Ground-state bootstrap of three planar rotors with gear-like coupling

The angles φⱼ have period 2π, and nⱼ = −i ∂/∂φⱼ has no cut-off. H = n₁² + n₂² + n₃² + V, with
  V = −6 cos 2φ₁ − 6 cos 2φ₂ − cos(φ₂ + φ₃) − 6 cos 2φ₃ − cos(2φ₁ + φ₂).
Bound the ground energy E₀ on both sides.

Bounds are rounded outwards (lower ones down, upper ones up). Gaps and growth factors come from the printed numbers.

The ground state is invariant under φ₁ → φ₁ + π and (φ₁, φ₂, φ₃) → (−φ₁, −φ₂, −φ₃). For an angle θ, write i[H, θ] = 2κm with [θ, m] = i, and V′ = i[m, V]. The stationarity of m sin tθ is the recursion 2κt⟨m cos tθ m⟩ = ⟨V′ sin tθ⟩ − ½κt³⟨cos tθ⟩. For instance, at t = 1:
  θ = 2φ₁ + φ₂: κ = 5, m = 0.4n₁ + 0.2n₂, V′ = 4.8 sin 2φ₁ + 2.4 sin 2φ₂ + 0.2 sin(φ₂ + φ₃) + sin(2φ₁ + φ₂)
    ⟨m cos θ m⟩ = 0.05 + 0.24⟨cos φ₂⟩ − 0.25⟨cos(2φ₁ + φ₂)⟩ + 0.01⟨cos(2φ₁ − φ₃)⟩ + 0.12⟨cos(2φ₁ − φ₂)⟩ − 0.24⟨cos(4φ₁ + φ₂)⟩ − 0.12⟨cos(2φ₁ + 3φ₂)⟩ − 0.01⟨cos(2φ₁ + 2φ₂ + φ₃)⟩ − 0.05⟨cos(4φ₁ + 2φ₂)⟩
  θ = 2φ₁: κ = 4, m = 0.5n₁, V′ = 6 sin 2φ₁ + sin(2φ₁ + φ₂)
    ⟨m cos θ m⟩ = (6 + ⟨cos φ₂⟩ − 4⟨cos 2φ₁⟩ − 6⟨cos 4φ₁⟩ − ⟨cos(4φ₁ + φ₂)⟩)/16
  θ = 2φ₂: κ = 4, m = 0.5n₂, V′ = 6 sin 2φ₂ + 0.5 sin(φ₂ + φ₃) + 0.5 sin(2φ₁ + φ₂)
    ⟨m cos θ m⟩ = (12 − 8⟨cos 2φ₂⟩ + ⟨cos(φ₂ − φ₃)⟩ + ⟨cos(2φ₁ − φ₂)⟩ − 12⟨cos 4φ₂⟩ − ⟨cos(3φ₂ + φ₃)⟩ − ⟨cos(2φ₁ + 3φ₂)⟩)/32

For a real periodic F, H is the local energy ε = (H exp F)/exp F plus a positive form in the operators ∂ⱼ − ∂ⱼF. Take
  F = 0.8 cos 2φ₁ + 0.8 cos 2φ₂ + 0.1 cos(φ₂ + φ₃) + 0.8 cos 2φ₃ + 0.1 cos(2φ₁ + φ₂)
  ∂₁F = −1.6 sin 2φ₁ − 0.2 sin(2φ₁ + φ₂)
  ∂₂F = −1.6 sin 2φ₂ − 0.1 sin(φ₂ + φ₃) − 0.1 sin(2φ₁ + φ₂)
  ∂₃F = −0.1 sin(φ₂ + φ₃) − 1.6 sin 2φ₃
  ε = −3.875 − 0.32 cos φ₂ − 2.8 cos 2φ₁ − 2.8 cos 2φ₂ − 0.8 cos(φ₂ + φ₃) − 0.32 cos(φ₂ − φ₃) − 2.8 cos 2φ₃ − 0.5 cos(2φ₁ + φ₂) − 0.01 cos(2φ₁ − φ₃) − 0.16 cos(2φ₁ − φ₂) + 1.28 cos 4φ₁ + 1.28 cos 4φ₂ + 0.16 cos(3φ₂ + φ₃) + 0.01 cos(2φ₂ + 2φ₃) + 0.16 cos(φ₂ + 3φ₃) + 1.28 cos 4φ₃ + 0.32 cos(4φ₁ + φ₂) + 0.16 cos(2φ₁ + 3φ₂) + 0.01 cos(2φ₁ + 2φ₂ + φ₃) + 0.025 cos(4φ₁ + 2φ₂)
A sum of squares proves ε ≥ −11.8, so E₀ ≥ −11.8.

At level L, an operator O combines products of up to L of V's exponentials, and of up to L − 1 with one nⱼ. Every state has ⟨O†O⟩ ≥ 0, and the ground state is stationary and has ⟨O†[H, O]⟩ ≥ 0 too. The least and greatest ⟨H⟩ that they allow bound E₀, by exactly checked semidefinite duals. The gap is from the lower bound to the best trial energy, relative to the energy gained from V, −E₀ ≈ 9.96.

L | operators | lower, from ⟨O†O⟩ alone | lower | upper | gap | seconds
1 | 14 | −11.15 | −10.86 | none | 0.091 | 0.1
2 | 90 | −10.015 | −9.968 | −5.41 | 0.0012 | 46

Trial states give E₀ ≤ −9.950 (a product state) and E₀ ≤ −9.956 (all |nⱼ| ≤ 9). With constraints left out at level 2:

restriction | lower | distance from the best trial energy grows by
no exponential multiplies an nⱼ | −10.13 | ×15
no new operator uses 2φ₁ + φ₂ | −9.977 | ×1.8
no new operator uses 2φ₃ | −10.012 | ×4.7

The constraints bound other means too. The last two columns are uncertified.

mean of | certified at level 2, with ⟨H⟩ ≤ the trial energy | an optimum of ⟨O†O⟩ ≥ 0 at level 1 | product state
cos(2φ₁ + φ₂) | [0.659, 0.684] | 0.70 | 0.66
cos(φ₂ + φ₃) | [0.826, 0.851] | 0.73 | 0.85
cos 2φ₁ | [0.715, 0.734] | 0.73 | 0.72
cos 2φ₂ | [0.7158, 0.7229] | 0.73 | 0.72

Second-order perturbation theory gives −13.85, which is provably too low. The harmonic approximation min V + ½Σω, with min V ≈ −20 and ω ≈ 6.93, 7.17, 7.66, gives −9.12, which is provably too high.